Ground state of a quantum graph with two independent loops and five Dirichlet ends

The wires are AB, AD, AG, BE, CF, EF, CO, EO, GO of length 1; BC, DG, DO, FO of length 2. On each, the Hamiltonian is −d²/dx². At an end marked O, ψ = 0. At the vertices A to G, ψ is continuous and its outgoing slopes add up to zero. Bound the lowest level λ₁.

Bounds are rounded outwards (lower ones down, upper ones up), and the tabulated energies are rounded up. Gaps come from the printed bounds.

The total length is 17, and every point has two routes to O that share no wire, so rearrangement onto an interval gives λ₁ ≥ π²/289 ≥ 0.0341.

The torsion function w solves −w″ = 1. Its vertex values, named after the vertices, obey Σ(own − neighbour's)/ℓ = Σℓ/2, summed over a vertex's wires, of lengths ℓ:

6A − 2B − 2D − 2G = 3
−2A + 5B − C − 2E = 4
−B + 5C − 2F = 4
−2A + 4D − G = 5
−2B + 6E − 2F = 3
−2C − 2E + 5F = 4
−2A − D + 5G = 4

So (A, B, C, D, E, F, G) = (2963, 2847, 1891, 2836, 1945, 2040, 2258)/632.

wire | ℓ | w, with x from the first end | maximum | ∫w | ∫w²
AB | 1 | 2963/632 + 25x/79 − x²/2 | 4.738 at x = 25/79 | 4.680 | 21.905
AD | 1 | 2963/632 + 189x/632 − x²/2 | 4.733 at x = 189/632 | 4.671 | 21.824
AG | 1 | 2963/632 − 389x/632 − x²/2 | 4.688 at A | 4.214 | 17.862
BC | 2 | 2847/632 + 77x/316 − x²/2 | 4.534 at x = 77/316 | 8.164 | 33.747
BE | 1 | 2847/632 − 293x/316 − x²/2 | 4.505 at B | 3.874 | 15.183
CF | 1 | 1891/632 + 465x/632 − x²/2 | 3.263 at x = 465/632 | 3.193 | 10.203
DG | 2 | 709/158 + 343x/632 − x²/2 | 4.635 at x = 343/632 | 8.727 | 38.262
EF | 1 | 1945/632 + 411x/632 − x²/2 | 3.289 at x = 411/632 | 3.236 | 10.475
CO | 1 | 1891/632 − 1575x/632 − x²/2 | 2.992 at C | 1.579 | 3.242
DO | 2 | 709/158 − 393x/316 − x²/2 | 4.487 at D | 5.154 | 16.682
EO | 1 | 1945/632 − 1629x/632 − x²/2 | 3.078 at E | 1.622 | 3.422
FO | 2 | 255/79 − 97x/158 − x²/2 | 3.228 at F | 3.895 | 9.365
GO | 1 | 1129/316 − 971x/316 − x²/2 | 3.573 at G | 1.870 | 4.561

For a positive function, the least value of −w″/w is a lower bound (Barta), so λ₁ ≥ 1/max w ≥ 0.2110. As a trial state, w gives λ₁ ≤ ∫w/∫w² ≈ 54.879/206.73, at most 0.2655.

Grounding one more vertex (ψ = 0 there) gives a lowest level of at most λ₂. The new torsion function peaks at 2.627 for A, 3.168 for B, 4.228 for C, 3.392 for D, 4.036 for E, 4.265 for F and 3.527 for G. With A grounded it has B = 413/202, C = 445/202, D = 29/19, E = 203/101, F = 251/101, G = 21/19 and peaks on BC, so Barta gives λ₂ ≥ 0.380.

The energy of w is 54.879/206.73 ≈ 0.26546, and its variance is 17/206.73 − 0.26546² ≈ 0.01176. Temple's bound is 0.26546 − 0.01176/(0.38 − 0.26546), so λ₁ ≥ 0.1627, no better than Barta's 0.2110. Each further step solves −v″ = w and replaces w by v. The table gives its energy and variance, and Temple's bound both with λ₂ ≥ 0.38 and with λ₂ ≥ 0.523, which an exact count of levels proves.

step | upper | variance | lower, with 0.38 | with 0.523 | smaller gap/upper | time so far
1 | 0.26546 | 0.01176 | 0.1627 | 0.2197 | 17% | <1 ms
2 | 0.26032 | 0.00029 | 0.2578 | 0.2592 | 0.43% | 2 ms
3 | 0.25967 | 5.3×10⁻⁵ | 0.25922 | 0.25946 | 0.081% | 3 ms
4 | 0.2595181 | 1.23×10⁻⁵ | 0.259416 | 0.259471 | 0.018% | 5 ms